Ground-state bootstrap of three coupled Kerr oscillators with two-photon driving

Bosonic modes a, b and c have, with no cut-off on the number of quanta,
  H = a†²a² − (a†² + a²) + 2b†²b² + b†b + c†²c² − 2c†c + 2(a†b†c + c†ab) − 0.25(b†c† + bc).
Bound its lowest eigenvalue E₀ on both sides.

Bounds, including derived ones, are rounded outwards (lower ones down, upper ones up). Widths, growth factors and percentages come from the printed numbers.

H conserves 2a†a − b†b + c†c modulo 4. Means are taken in a ground state, averaged over all phase rotations that fix H and complex conjugation, so they are real. The equations of motion are
  [a, H] = 2a†a² + 2b†c − 2a†
  [b, H] = 4b†b² + 2a†c + b − 0.25c†
  [c, H] = 2c†c² + 2ab − 0.25b† − 2c
Stationarity, ⟨[O, H]⟩ = 0, gives
  O = a²: 4⟨a†a³⟩ + 4⟨b†ac⟩ + 2⟨a²⟩ − 4⟨a†a⟩ − 2 = 0
  O = c†ab: 2⟨a†c†a²b⟩ + 4⟨b†c†ab²⟩ − 2⟨c†²abc⟩ − 2⟨a†b†ab⟩ + 2⟨a†c†ac⟩ + 2⟨b†c†bc⟩ + 0.25⟨ab²⟩ + 3⟨c†ab⟩ − 2⟨b†ac⟩ − 0.25⟨c†²a⟩ + 2⟨c†c⟩ = 0
  O = bc: 4⟨b†b²c⟩ + 2⟨c†bc²⟩ + 2⟨ab²⟩ + 2⟨c†²a⟩ − 0.25⟨b†b⟩ − ⟨bc⟩ − 0.25⟨c†c⟩ − 0.25 = 0
No operator lowers the ground energy, so ⟨O†[H, O]⟩ ≥ 0:
  O = a: −2⟨a†²a²⟩ − 2⟨c†ab⟩ + 2⟨a²⟩ ≥ 0
  O = a†: 2⟨a†²a²⟩ + 2⟨c†ab⟩ − 2⟨a²⟩ + 4⟨a†a⟩ ≥ 0
  O = b: −4⟨b†²b²⟩ − 2⟨c†ab⟩ − ⟨b†b⟩ + 0.25⟨bc⟩ ≥ 0
  O = b†: 4⟨b†²b²⟩ + 2⟨c†ab⟩ + 9⟨b†b⟩ − 0.25⟨bc⟩ + 1 ≥ 0
  O = a†a: −2⟨c†ab⟩ + 4⟨a²⟩ ≥ 0
  O = a†b: 2⟨a†²b†a²b⟩ − 4⟨a†b†²ab²⟩ − 2⟨a†c†a²b⟩ + 2⟨b†c†ab²⟩ − 2⟨b†a²b⟩ + 3⟨a†b†ab⟩ + 0.25⟨a†abc⟩ − 4⟨b†²b²⟩ − 4⟨c†ab⟩ − ⟨b†b⟩ + 0.25⟨bc⟩ ≥ 0

With squares only, the optimum has ⟨(b†b − 1)(b†b − 2)⟩ = −0.16, which no whole number of quanta allows. Imposing the sign of such products, near the mean numbers that diagonalization gives for the Kerr modes and their total, closes 6.5% of its distance from the best upper bound found below.

By themselves, squares O†O with O above degree 2 add nothing, since their leading terms can't cancel. They count in the rows that impose both ⟨O†O⟩ ≥ 0 and ⟨O†[H, O]⟩ ≥ 0, which do not use the products. The table has the least and greatest ⟨H⟩ that the constraints allow, for all O up to a degree, from exactly checked semidefinite duals. The width between them is relative to 2.77, the best upper bound's gain over the best coherent state, whose energy is about −5.743.

constraints | free moments | lower | upper | width | seconds
squares only | 32 | −10.35 | none | — | 0.07
squares and such products | 32 | −10.23 | none | — | 0.1
both, degree 2 | 62 | −10.34 | −1.49 | 3.2 | 0.1
both, degree 3 | 220 | −8.80 | −4.88 | 1.4 | 5

A trial state with 18 oscillator states a mode gives E₀ ≤ −8.51. With constraints left out at degree 3, each bound's distance from the opposite end of the best interval, [−8.80, −8.51], grows by the factor in brackets:

restriction | lower | upper
O above degree 2 only annihilates | −10.28 (×6.1) | −1.57 (×1.8)
O above degree 2 has at most one creation operator | −9.00 (×1.7) | −1.83 (×1.8)
no O above degree 2 mixes modes | −10.31 (×6.2) | −1.88 (×1.8)
⟨O†[H, O]⟩ ≥ 0 only to degree 2, stationarity kept | −8.84 (×1.1) | −1.88 (×1.8)
⟨O†O⟩ only to degree 2 | −10.33 (×6.3) | −2.49 (×1.6)

With ⟨H⟩ at most the trial state's energy, the constraints bound other means, beside uncertified values.

mean of | certified at degree 3 | an optimum with squares only
a†a | [1.85, 2.46] | 2.46
b†b | [0.93, 1.38] | 1.39
c†c | [2.17, 2.88] | 2.68
a†²a² | [3.0, 4.9] | 4.62
a†² + a² | [3.05, 4.04] | 4.11
a†b†ab | [2.3, 3.7] | 3.46

The best coherent state, rounded to a = 1.4, b = −0.9i and c = 1.4i, gives E₀ ≤ −5.720. On the Fock states |1, 1, 3⟩, |2, 0, 4⟩, |2, 2, 2⟩, |3, 1, 3⟩, |4, 2, 2⟩,
  H = [1, 0, 4√3, −√6, 0; 0, 6, 0, 4√3, 0; 4√3, 0, 6, 0, −2√3; −√6, 4√3, 0, 7, 4√6; 0, 0, −2√3, 4√6, 16],
and the vector (1, −0.46, −0.72, 0.79, −0.47) gives E₀ ≤ −5.9. The ratio ⟨a†²a²⟩/⟨a†a⟩² is in [0.49, 1.44], which doesn't decide between bunching and antibunching.